Positive operators on three qubits: is (A + B)² ≥ A²?

X, Y, Z are Pauli matrices, and a string is a product of them. Show that A and B are nonnegative, and decide whether (A + B)² ≥ A², as it would be for numbers.
  (a) A = 5 − 4X₁Z₂ − Y₁Y₃; B = 8 + 2X₁X₂ − 3Z₁Z₂ + 4Z₁X₃
  (b) A = 7 + 4X₁Z₂ − 4Y₁Y₃; B = 6 − 3X₁X₂ − Z₁Z₂ − 4Z₁X₃
  (c) A = 6 + 4X₁Z₂ + 3Y₁Y₃; B = 7 − 2X₁X₂ + 3Z₁Z₂ − 3Z₁X₃
  (d) A = 5 + 4X₁Z₂ − Y₁Y₃; B = 6 + 4X₁X₂ − Z₁Z₂ + 2Z₁X₃

Bounds are rounded outwards (lower ones down, upper ones up).

(a) A sum Σ aP of mutually anticommuting strings squares to Σ a², so it is at least −√(Σ a²). Splitting the terms into such groups,
  −4X₁Z₂ − Y₁Y₃ ≥ −√(16 + 1) = −√17
and A ≥ 5 − √17 ≥ 0.87. Likewise
  2X₁X₂ + 4Z₁X₃ ≥ −√(4 + 16) = −2√5
  −3Z₁Z₂ ≥ −3
and B ≥ 5 − 2√5 ≥ 0.52. If A and B commuted, that would settle it. But AB − BA = −16iY₂ − 24iY₁ + 32iY₁Z₂X₃ + 4iZ₁X₂Y₃ + 6iX₁Z₂Y₃.

Anticommuting pairs drop out of the symmetric product: AB + BA = 80 − 64X₁Z₂ − 8X₁Z₃ − 16Y₁Y₃ + 20X₁X₂ − 30Z₁Z₂ + 40Z₁X₃, and B² = 93 + 12Y₁Y₂ + 32X₁X₂ − 24Z₂X₃ − 48Z₁Z₂ + 64Z₁X₃. The question is whether M = (A + B)² − A² = AB + BA + B² = 173 + 2H is nonnegative, where H = −32X₁Z₂ − 4X₁Z₃ − 8Y₁Y₃ + 26X₁X₂ − 39Z₁Z₂ + 52Z₁X₃ + 6Y₁Y₂ − 12Z₂X₃.

Take the state (unnormalized, with Z = 1 on ↑):
  3|↑↑↑⟩ − 6|↑↑↓⟩ − |↑↓↑⟩ − |↑↓↓⟩ − |↓↑↓⟩ + 5|↓↓↑⟩ + 7|↓↓↓⟩ on sites 1, 2 and 3, with ⟨X₁X₂⟩ = −26/61, ⟨X₁Z₂⟩ = 18/61, ⟨X₁Z₃⟩ = −4/61, ⟨Y₁Y₂⟩ = 28/61, ⟨Y₁Y₃⟩ = 5/61, ⟨Z₁Z₂⟩ = 58/61, ⟨Z₁X₃⟩ = −52/61, ⟨Z₂X₃⟩ = −54/61
This gives ⟨H⟩ = −32·(18/61) − 4·(−4/61) − 8·(5/61) + 26·(−26/61) − 39·(58/61) + 52·(−52/61) + 6·(28/61) − 12·(−54/61) = −5426/61 ≤ −88.9508. Then ⟨M⟩ = 173 + 2·(−5426/61) = −299/61 ≤ −4.9016, so the inequality is false. M's least eigenvalue (uncertified) is about −5.181.

(b) Grouping the terms,
  4X₁Z₂ − 4Y₁Y₃ ≥ −√(16 + 16) = −4√2
and A ≥ 7 − 4√2 ≥ 1.34. Likewise
  −3X₁X₂ − 4Z₁X₃ ≥ −√(9 + 16) = −5
  −Z₁Z₂ ≥ −1
and B ≥ 0. But AB − BA = −24iY₂ + 8iY₁ + 32iY₁Z₂X₃ − 24iZ₁X₂Y₃ + 8iX₁Z₂Y₃.

Now AB + BA = 84 + 48X₁Z₂ + 32X₁Z₃ − 48Y₁Y₃ − 42X₁X₂ − 14Z₁Z₂ − 56Z₁X₃, and B² = 62 − 6Y₁Y₂ − 36X₁X₂ + 8Z₂X₃ − 12Z₁Z₂ − 48Z₁X₃. The question is whether M = AB + BA + B² = 146 + 2H is nonnegative, where H = 24X₁Z₂ + 16X₁Z₃ − 24Y₁Y₃ − 39X₁X₂ − 13Z₁Z₂ − 52Z₁X₃ − 3Y₁Y₂ + 4Z₂X₃.

Take the state:
  4|↑↑↑⟩ + 2|↑↑↓⟩ + |↑↓↑⟩ − |↓↑↓⟩ + 4|↓↓↑⟩ − 2|↓↓↓⟩ on sites 1, 2 and 3, with ⟨X₁X₂⟩ = 4/7, ⟨X₁Z₂⟩ = −2/7, ⟨X₁Z₃⟩ = ⟨Y₁Y₃⟩ = 2/7, ⟨Y₁Y₂⟩ = −4/7, ⟨Z₁Z₂⟩ = 19/21, ⟨Z₁X₃⟩ = ⟨Z₂X₃⟩ = 16/21
This gives ⟨H⟩ = 24·(−2/7) + 16·(2/7) − 24·(2/7) − 39·(4/7) − 13·(19/21) − 52·(16/21) − 3·(−4/7) + 4·(16/21) = −1639/21 ≤ −78.0476. Then ⟨M⟩ = 146 + 2·(−1639/21) = −212/21 ≤ −10.0952, so the inequality is false. M's least eigenvalue is about −10.757.

(c) Grouping the terms,
  4X₁Z₂ + 3Y₁Y₃ ≥ −√(16 + 9) = −5
and A ≥ 1. Likewise
  −2X₁X₂ − 3Z₁X₃ ≥ −√(4 + 9) = −√13
  3Z₁Z₂ ≥ −3
and B ≥ 4 − √13 ≥ 0.39. But AB − BA = −16iY₂ − 24iY₁ + 24iY₁Z₂X₃ + 12iZ₁X₂Y₃ + 18iX₁Z₂Y₃.

Now AB + BA = 84 + 56X₁Z₂ − 18X₁Z₃ + 42Y₁Y₃ − 24X₁X₂ + 36Z₁Z₂ − 36Z₁X₃, and B² = 71 + 12Y₁Y₂ − 28X₁X₂ − 18Z₂X₃ + 42Z₁Z₂ − 42Z₁X₃. The question is whether M = AB + BA + B² = 155 + 2H is nonnegative, where H = 28X₁Z₂ − 9X₁Z₃ + 21Y₁Y₃ − 26X₁X₂ + 39Z₁Z₂ − 39Z₁X₃ + 6Y₁Y₂ − 9Z₂X₃.

Take the state:
  2|↑↑↑⟩ + 4|↑↓↓⟩ − 6|↓↑↑⟩ + 7|↓↑↓⟩ + |↓↓↓⟩ on sites 1, 2 and 3, with ⟨X₁X₂⟩ = ⟨Y₁Y₂⟩ = 28/53, ⟨X₁Z₂⟩ = ⟨X₁Z₃⟩ = −16/53, ⟨Y₁Y₃⟩ = −14/53, ⟨Z₁Z₂⟩ = −48/53, ⟨Z₁X₃⟩ = 42/53, ⟨Z₂X₃⟩ = −42/53
This gives ⟨H⟩ = 28·(−16/53) − 9·(−16/53) + 21·(−14/53) − 26·(28/53) + 39·(−48/53) − 39·(42/53) + 6·(28/53) − 9·(−42/53) = −4290/53 ≤ −80.9433. Then ⟨M⟩ = 155 + 2·(−4290/53) = −365/53 ≤ −6.8867, so the inequality is false. M's least eigenvalue is about −7.738.

(d) Grouping the terms,
  4X₁Z₂ − Y₁Y₃ ≥ −√(16 + 1) = −√17
and A ≥ 5 − √17 ≥ 0.87. Likewise
  4X₁X₂ + 2Z₁X₃ ≥ −√(16 + 4) = −2√5
  −Z₁Z₂ ≥ −1
and B ≥ 5 − 2√5 ≥ 0.52. But AB − BA = 32iY₂ + 8iY₁ − 16iY₁Z₂X₃ + 8iZ₁X₂Y₃ + 2iX₁Z₂Y₃.

Now AB + BA = 60 + 48X₁Z₂ − 4X₁Z₃ − 12Y₁Y₃ + 40X₁X₂ − 10Z₁Z₂ + 20Z₁X₃, and B² = 57 + 8Y₁Y₂ + 48X₁X₂ − 4Z₂X₃ − 12Z₁Z₂ + 24Z₁X₃. The question is whether M = AB + BA + B² = 117 + 2H is nonnegative, where H = 24X₁Z₂ − 2X₁Z₃ − 6Y₁Y₃ + 44X₁X₂ − 11Z₁Z₂ + 22Z₁X₃ + 4Y₁Y₂ − 2Z₂X₃.

Take the state:
  6|↑↑↓⟩ − 2|↑↓↓⟩ − |↓↑↓⟩ − 3|↓↓↑⟩ − 7|↓↓↓⟩ on sites 1, 2 and 3, with ⟨X₁X₂⟩ = −80/99, ⟨X₁Z₂⟩ = −40/99, ⟨X₁Z₃⟩ = −16/99, ⟨Y₁Y₂⟩ = 8/9, ⟨Y₁Y₃⟩ = 4/33, ⟨Z₁Z₂⟩ = 89/99, ⟨Z₁X₃⟩ = ⟨Z₂X₃⟩ = −14/33
This gives ⟨H⟩ = 24·(−40/99) − 2·(−16/99) − 6·(4/33) + 44·(−80/99) − 11·(89/99) + 22·(−14/33) + 4·(8/9) − 2·(−14/33) = −5987/99 ≤ −60.4747. Then ⟨M⟩ = 117 + 2·(−5987/99) = −391/99 ≤ −3.9494, so the inequality is false. M's least eigenvalue is about −4.153.